Stretching zero-point energy of isobutyryl fluoride

Consider the 7 bonds to hydrogen of isobutyryl fluoride (SMILES CC(C)C(=O)F), with the dihedral O–C–C–H near 120°, leaving out all other motion: 1 is C–H (1.106 Å, a = 1.97 Å⁻¹); 2 is C–H (1.101 Å, a = 1.93 Å⁻¹); 3 is C–H (1.099 Å, a = 1.92 Å⁻¹); 4 is C–H (1.102 Å, a = 1.93 Å⁻¹); 5 is C–H (1.100 Å, a = 1.93 Å⁻¹); 6 is C–H (1.101 Å, a = 1.93 Å⁻¹); 7 is C–H (1.101 Å, a = 1.93 Å⁻¹). With Δrᵢ a bond's extension and aᵢ its Morse parameter, let xᵢ = aᵢΔrᵢ ∈ ℝ, pᵢ = −i∂/∂xᵢ and yᵢ = 1 − exp(−xᵢ). Wilson's kinetic matrix and B3LYP/def2-SVP force constants, rounded and without couplings under 0.4%, give symmetric matrices g and f. In cm⁻¹, H = p·gp + y·fy, with

p·gp = 70.4p₁² + 67.5(p₂² + p₄² + p₅² + p₆² + p₇²) + 66.8p₃² − 3.3(p₂p₃ + p₃p₄ + p₅p₇ + p₆p₇) − 3.2p₂p₄ − 3.1p₅p₆,
y·fy = 32900y₁² + 35900(y₂² + y₆² + y₇²) + 36700y₃² + 35500y₄² + 36200y₅² + 330y₂y₄ + 320y₅y₆ + 300y₅y₇ + 290y₆y₇.

Bound its lowest eigenvalue E. All claims are about this model, not about experiment.

Bounds, including any figure marked "at least", are rounded outwards (lower ones down, upper ones up); within lower bounds, ε and d·η/2 are rounded up, and the bonds' energies down. The percentages below come from the printed numbers.

Uncoupled, each bond would be a Morse oscillator with energy √(gᵢᵢfᵢᵢ) − gᵢᵢ/4, in all 1504.294 + 1539.804 + 1549.046 + 1531.108 + 1546.295 + 1539.804 + 1539.804 = 10750.155. Since |2gᵢⱼpᵢpⱼ| ≤ ε(gᵢᵢpᵢ² + gⱼⱼpⱼ²) for ε = |gᵢⱼ|/√(gᵢᵢgⱼⱼ), and likewise for f, paying for the cross terms leaves the shares (1, 0.951, 0.95, 0.951, 0.952, 0.952, 0.95) of the gᵢᵢ and (1, 0.995, 1, 0.995, 0.99, 0.99, 0.99) of the fᵢᵢ. So E ≥ 1504.29 + 1498.21 + 1510.23 + 1489.75 + 1501.48 + 1495.18 + 1493.62 = 10492.76, and with one quantum in bond 4 the next level is at least 13375.98.

Completing a square with any vector field F(x) gives p·gp ≥ div F − F·g⁻¹F. Take F = N(y − η) for a matrix N with diagonal d, so that div F = Σdᵢ(1 − yᵢ), and put η = f⁻¹d/2. What remains is a quadratic form, and

E ≥ tr N − d·η/2 whenever f − Nᵀg⁻¹N ⪰ 0.

For N = diag(1521.8, 1522.1, 1526.9, 1513.5, 1532.2, 1525.7, 1524.3) that matrix has the pivots 4.04, 1540, 1260, 3.48, 1380, 1060, 6.31, and E ≥ 10666.5 − 113.80. The choice N = √(gf) makes the matrix vanish. Its trace is half the sum of the harmonic frequencies 3040.5, 3043.8, 3054.4, 3133.9, 3144.5, 3152.3, 3164.8, which before their rounding is at least 10867.100. It has d = (1521.89, 1556.40, 1565.51, 1547.71, 1562.86, 1556.37, 1556.36) and η = (0.0231, 0.0216, 0.0213, 0.0217, 0.0214, 0.0215, 0.0215), whose unrounded values give d·η/2 ≤ 118.060.

From above, take the product of exp(−bᵢ(1 − mᵢ)xᵢ + bᵢyᵢ), with b = (21.62, 23.06, 23.44, 22.93, 23.16, 23.06, 23.06) and means ⟨y⟩ = m = (0.0231, 0.0216, 0.0213, 0.0217, 0.0214, 0.0215, 0.0215). Its energy is 5316.23 (kinetic) + 5316.49 (variances) + 118.01 (m·fm). Ritz's method multiplies it by polynomials in y. Each distance below is to the best opposite bound, 10749.053678 or 10749.053679, relative to the anharmonic correction 118.060.

method | bound | distance | time
N diagonal | ≥ 10552.70 | 166% | 30 ms
N on bonds that meet (19 entries) | ≥ 10749.040 | 0.012% | 20 ms
N full (49 entries) | ≥ 10749.040 | 0.012% | 10 ms
degree 0 (1 function) | ≤ 10750.8 | 1.5% | 40 ms
degree 2 (36 functions) | ≤ 10749.079 | 0.021% | 50 ms
degree 4 (330 functions) | ≤ 10749.053723 | 3.8×10⁻⁵% | 80 ms
degree 6 (1716 functions) | ≤ 10749.053679 | 8.5×10⁻⁷% | 100 ms

Temple's inequality, with the variance 0.002594 at degree 6 and the next level's bound 13375.98, gives E ≥ 10749.053678. That beats the full N. So 10749.053678 ≤ E ≤ 10749.053679 for isobutyryl fluoride, and the uncoupled value is too high by at least 1.1.

Forcing some entries of N to zero, and maximizing its trace again, shows what the 5 kinds of pair with the largest |NᵢⱼNⱼᵢ| are worth; the loss is the fall in the lower bound. Couplings are relative to the geometric mean of the diagonal, and the correlation of the y's is the Ritz state's.

pairs | bonds | in g | in f | correlation | loss
(2,3) | C–H, C–H | −0.025 | 0 | −0.012 | 38
(3,4) | C–H, C–H | −0.025 | 0 | −0.012 | 38
(6,7) | C–H, C–H | −0.024 | 0.004 | −0.014 | 31
(5,7) | C–H, C–H | −0.024 | 0.004 | −0.014 | 31
(2,4) | C–H, C–H | −0.024 | 0.005 | −0.014 | 29

For other masses, recalculate the full N, and the Ritz value at degree 6 with b and m adapted to the new g. A deuteron on bond 1 makes g₁₁ = 37.97 and 10352.937 ≤ E ≤ 10352.950. A deuteron on bond 2 makes g₂₂ = 36.37 and 10342.494 ≤ E ≤ 10342.508. A deuteron on bond 3 makes g₃₃ = 35.99 and 10340.000 ≤ E ≤ 10340.015. A deuteron on bond 4 makes g₄₄ = 36.37 and 10344.808 ≤ E ≤ 10344.822. A deuteron on bond 5 makes g₅₅ = 36.37 and 10340.730 ≤ E ≤ 10340.744. A deuteron on bond 6 makes g₆₆ = 36.37 and 10342.458 ≤ E ≤ 10342.473. A deuteron on bond 7 makes g₇₇ = 36.37 and 10342.445 ≤ E ≤ 10342.460. In this model deuterium therefore prefers bond 3 (C–H), by at least 0.71 cm⁻¹.

Gaps and ratios use the printed bounds unless stated. Intermediate decimals and uncertified values are each rounded from full precision. The final lower bound is from Temple's inequality.